The curvature of the energy in N for hard-core bosons on an open chain of four sites

The bonds ⟨ij⟩ are 1–2, 2–3, 3–4. N bosons, at most one to a site, have H = Σ [V nᵢnⱼ − t(bᵢ†bⱼ + bⱼ†bᵢ)]. With E(N) the lowest eigenvalue, is G = E(N + 1) + E(N − 1) − 2E(N) positive?
  (a) N = 2; t = 1; V = −1
  (b) N = 2; t = 1; V = 1
  (c) N = 2; t = 2; V = −1

Bounds are rounded outwards (lower ones down, upper ones up). Percentages come from the rounded numbers as printed.

(a) Take N = 1. No off-diagonal element is positive, so by Perron–Frobenius some ground state is nonnegative and has every symmetry. Up to the site permutation (1 4)(2 3), the amplitudes (with their weights) are ψ₁ on 1000 (2), ψ₂ on 0100 (2). The weight w counts the configurations that share an amplitude. H is symmetric for the squared norm Σ wψ², and ⟨H⟩ = Σ wψ(Hψ)/Σ wψ². On the amplitudes, H acts as
  (Hψ)₁ = −ψ₂
  (Hψ)₂ = −ψ₁ − ψ₂
For any positive ψ, the lowest level is a weighted average of the entry-by-entry ratios Hψ/ψ, as the overlap of ψ with that nonnegative ground state shows. So the least ratio is a lower bound (Barta), while ⟨H⟩ is an upper bound. ψ = (13, 21) gives Hψ = (−21, −34), with ratios of about −1.62, −1.62. The least gives E(1) ≥ −34/21 ≥ −1.6191, and ⟨H⟩ = (−546 − 1428)/(338 + 882) = −987/610 ≤ −1.6180.

Take N = 2. The amplitudes (with their weights) are ψ₁ on 1100 (2), ψ₂ on 1010 (2), ψ₃ on 1001 (1), ψ₄ on 0110 (1). Now
  (Hψ)₁ = −ψ₁ − ψ₂
  (Hψ)₂ = −ψ₁ − ψ₃ − ψ₄
  (Hψ)₃ = −2ψ₂
  (Hψ)₄ = −2ψ₂ − ψ₄
ψ = (8, 13, 10, 16) gives Hψ = (−21, −34, −26, −42), with ratios of about −2.625, −2.62, −2.6, −2.625. The least gives E(2) ≥ −21/8 = −2.625, and ⟨H⟩ = (−336 − 884 − 260 − 672)/(128 + 338 + 100 + 256) = −1076/411 ≤ −2.6180.

Take N = 3. The amplitudes (with their weights) are ψ₁ on 1110 (2), ψ₂ on 1101 (2). Now
  (Hψ)₁ = −2ψ₁ − ψ₂
  (Hψ)₂ = −ψ₁ − 2ψ₂
ψ = (1, 1) gives Hψ = (−3, −3), and the ratios are all equal, so E(3) = −3.

Hence G ≥ −3 − 1.6191 − 2·(−2.618) = 0.6169 and G ≤ −3 − 1.618 − 2·(−2.625) = 0.632, a range of 2.4% of the uncertified numerical value 0.618. So G > 0, and at any chemical potential μ strictly between −0.9989 and −0.382, E − μN is lower at N = 2 than at 1 or 3.

(b) Take N = 1. Up to the site permutation (1 4)(2 3), the amplitudes (with their weights) are ψ₁ on 1000 (2), ψ₂ on 0100 (2). Now
  (Hψ)₁ = −ψ₂
  (Hψ)₂ = −ψ₁ − ψ₂
ψ = (13, 21) gives Hψ = (−21, −34), with ratios of about −1.62, −1.62. The least gives E(1) ≥ −34/21 ≥ −1.6191, and ⟨H⟩ = (−546 − 1428)/(338 + 882) = −987/610 ≤ −1.6180.

Take N = 2. The amplitudes (with their weights) are ψ₁ on 1100 (2), ψ₂ on 1010 (2), ψ₃ on 1001 (1), ψ₄ on 0110 (1). Now
  (Hψ)₁ = ψ₁ − ψ₂
  (Hψ)₂ = −ψ₁ − ψ₃ − ψ₄
  (Hψ)₃ = −2ψ₂
  (Hψ)₄ = −2ψ₂ + ψ₄
ψ = (1, 3, 3, 2) gives Hψ = (−2, −6, −6, −4), and the ratios are all equal, so E(2) = −2.

Take N = 3. The amplitudes (with their weights) are ψ₁ on 1110 (2), ψ₂ on 1101 (2). Now
  (Hψ)₁ = 2ψ₁ − ψ₂
  (Hψ)₂ = −ψ₁
ψ = (5, 12) gives Hψ = (−2, −5), with ratios of about −0.4, −0.42. The least gives E(3) ≥ −5/12 ≥ −0.4167, and ⟨H⟩ = (−20 − 120)/(50 + 288) = −70/169 ≤ −0.4142.

Hence G ≥ −0.4167 − 1.6191 − 2·(−2) = 1.9642 and G ≤ −0.4142 − 1.618 − 2·(−2) = 1.9678, a range of 0.18% of the numerical value 1.96775. So G > 0, and at any chemical potential μ strictly between −0.3809 and 1.5833, E − μN is lower at N = 2 than at 1 or 3.

(c) Take N = 1. Up to the site permutation (1 4)(2 3), the amplitudes (with their weights) are ψ₁ on 1000 (2), ψ₂ on 0100 (2). Now
  (Hψ)₁ = −2ψ₂
  (Hψ)₂ = −2ψ₁ − 2ψ₂
ψ = (13, 21) gives Hψ = (−42, −68), with ratios of about −3.23, −3.24. The least gives E(1) ≥ −68/21 ≥ −3.2381, and ⟨H⟩ = (−1092 − 2856)/(338 + 882) = −987/305 ≤ −3.2360.

Take N = 2. The amplitudes (with their weights) are ψ₁ on 1100 (2), ψ₂ on 1010 (2), ψ₃ on 1001 (1), ψ₄ on 0110 (1). Now
  (Hψ)₁ = −ψ₁ − 2ψ₂
  (Hψ)₂ = −2ψ₁ − 2ψ₃ − 2ψ₄
  (Hψ)₃ = −4ψ₂
  (Hψ)₄ = −4ψ₂ − ψ₄
ψ = (19, 36, 30, 38) gives Hψ = (−91, −174, −144, −182), with ratios of about −4.79, −4.83, −4.8, −4.79. The least gives E(2) ≥ −29/6 ≥ −4.8334, and ⟨H⟩ = (−3458 − 12528 − 4320 − 6916)/(722 + 2592 + 900 + 1444) = −4537/943 ≤ −4.8112.

Take N = 3. The amplitudes (with their weights) are ψ₁ on 1110 (2), ψ₂ on 1101 (2). Now
  (Hψ)₁ = −2ψ₁ − 2ψ₂
  (Hψ)₂ = −2ψ₁ − 3ψ₂
ψ = (25, 32) gives Hψ = (−114, −146), with ratios of about −4.56, −4.56. The least gives E(3) ≥ −73/16 = −4.5625, and ⟨H⟩ = (−5700 − 9344)/(1250 + 2048) = −7522/1649 ≤ −4.5615.

Hence G ≥ −4.5625 − 3.2381 − 2·(−4.8112) = 1.8218 and G ≤ −4.5615 − 3.236 − 2·(−4.8334) = 1.8693, a range of 2.6% of the numerical value 1.825. So G > 0, and at any chemical potential μ strictly between −1.5731 and 0.2487, E − μN is lower at N = 2 than at 1 or 3.